Rydberg blockade on an 18-site patch of the honeycomb lattice, at detuning Δ = 2

18 atoms sit on a triangular grid of spacing 1 (dots are empty):
 .   .   1   .   .
   2   3   .   .   .
 4   .   5   6   .
   7   8   .   9  10
11   .  12  13   .
  14  15   .  16   .
17   .  18   .   .
A radius of 2.3 blockades 66 pairs. No such pair may be doubly excited. In units of half the Rabi frequency, H = −Σ σˣᵢ − Δk on the allowed configurations, where k counts excited atoms and Δ = 2. Bound the lowest energy E₀.

Bounds, including those on Hψ/ψ, ⟨k⟩ and the cliques' levels, are rounded outwards (lower ones down, upper ones up). Widths come from the printed bounds.

Keeping the blockade only inside the cliques {1}, {2,3,4,5,7,8}, {6,9,10}, {11,14,17}, {12,13,15,16,18} enlarges the space, which can only lower the energy. Each clique is then a superatom whose drive grows as √size, with lowest level −(2 + √(4 + 4×6))/2 > −3.646, −(2 + √(4 + 4×5))/2 > −3.45, −(2 + √(4 + 4×3))/2 = −3 and −(2 + √(4 + 4×1))/2 > −2.415, so E₀ ≥ −3.646 − 3.45 − 2×3 − 2.415 = −15.511.

Off-diagonal elements are ≤ 0, so E₀ ≥ min Hψ/ψ for any ψ > 0 (Barta). The N(k) configurations with k excitations leave at most F(k) atoms free to be excited. Take ψ = 0.87ᵏ. Then Hψ/ψ (last column) is lowest for an excited set that leaves the most free:
k | N | such a set | its free atoms | F | −k/0.87 − 2k − 0.87F ≥
0 | 1 | {} | {1…18} | 18 | −15.66
1 | 18 | {1} | {4,7…18} | 13 | −14.46
2 | 87 | {1,4} | {9,10,12…18} | 9 | −14.13
3 | 129 | {1,4,10} | {12,14,15,17,18} | 5 | −13.8
4 | 41 | {1,4,10,12} | {17} | 1 | −13.47
5 | 1 | {1,4,10,12,17} | {} | 0 | −15.75
So this ψ gives E₀ ≥ −15.75. From above, ψ = 1ᵏ weights the rows by N×1ᵏ ≈ 1, 18, 87, 129, 41, 1. The unrounded weights give ⟨k⟩ ≥ 2.700, so E₀ ≤ −(2 + 2/1)⟨k⟩ ≤ −10.80.

Now let ψ be any function of k. Barta gives E₀ ≥ −13.92 if every ratio r(k) = ψ(k+1)/ψ(k) has F(k)r(k) ≤ 13.92 − 2k − k/r(k−1). Rounding each down:
  r(0) = 13.92/18 → 0.7733
  r(1) = (13.92 − 2 − 1/0.7733)/13 → 0.8174
  r(2) = (13.92 − 4 − 2/0.8174)/9 → 0.8303
  r(3) = (13.92 − 6 − 3/0.8303)/5 → 0.8613
  r(4) = (13.92 − 8 − 4/0.8613)/1 → 1.2758
and finally 13.92 − 10 − 5/1.2758 ≈ 0.00089 ≥ 0. This is a tridiagonal eigenproblem with squared off-diagonals (k+1)F(k) = 18, 26, 27, 20, 5. Rayleigh's upper bound replaces F(k) by its mean (k+1)N(k+1)/N(k), giving 18, 2²×87/18 ≈ 19.3, 3²×129/87 ≈ 13.3, 4²×41/129 ≈ 5.09, 5²×1/41 ≈ 0.610.

Barta's and Rayleigh's bounds, each optimized separately, with parameters counted after symmetry and widths relative to the 2.2014 that driving provably gains below −10:
  ψ(k), from the two tridiagonal eigenvalues (5 parameters): [−13.9197, −11.0536], 130%
  a factor per excited atom (18 parameters): [−13.8928, −12.1728], 78%
  × a function of k (22 parameters): [−12.8918, −12.1818], 32%
  × a factor per free atom (40 parameters, 0.2 s): [−12.3384, −12.1988], 6.3%
  × pair factors at distance 2 in the blockade graph (93 parameters, 0.4 s): [−12.2661, −12.1993], 3.0%
  eigenvector (all 277 configurations): [−12.2015, −12.2014]

Elsewhere ψ(k) gives [−3.63, −3.30] at Δ = −4, [−8.54, −6.82] at Δ = 0 and [−100.26, −100.03] at Δ = 20. For large Δ the ends approach −5Δ − 5/Δ and −5Δ − 0.610/Δ.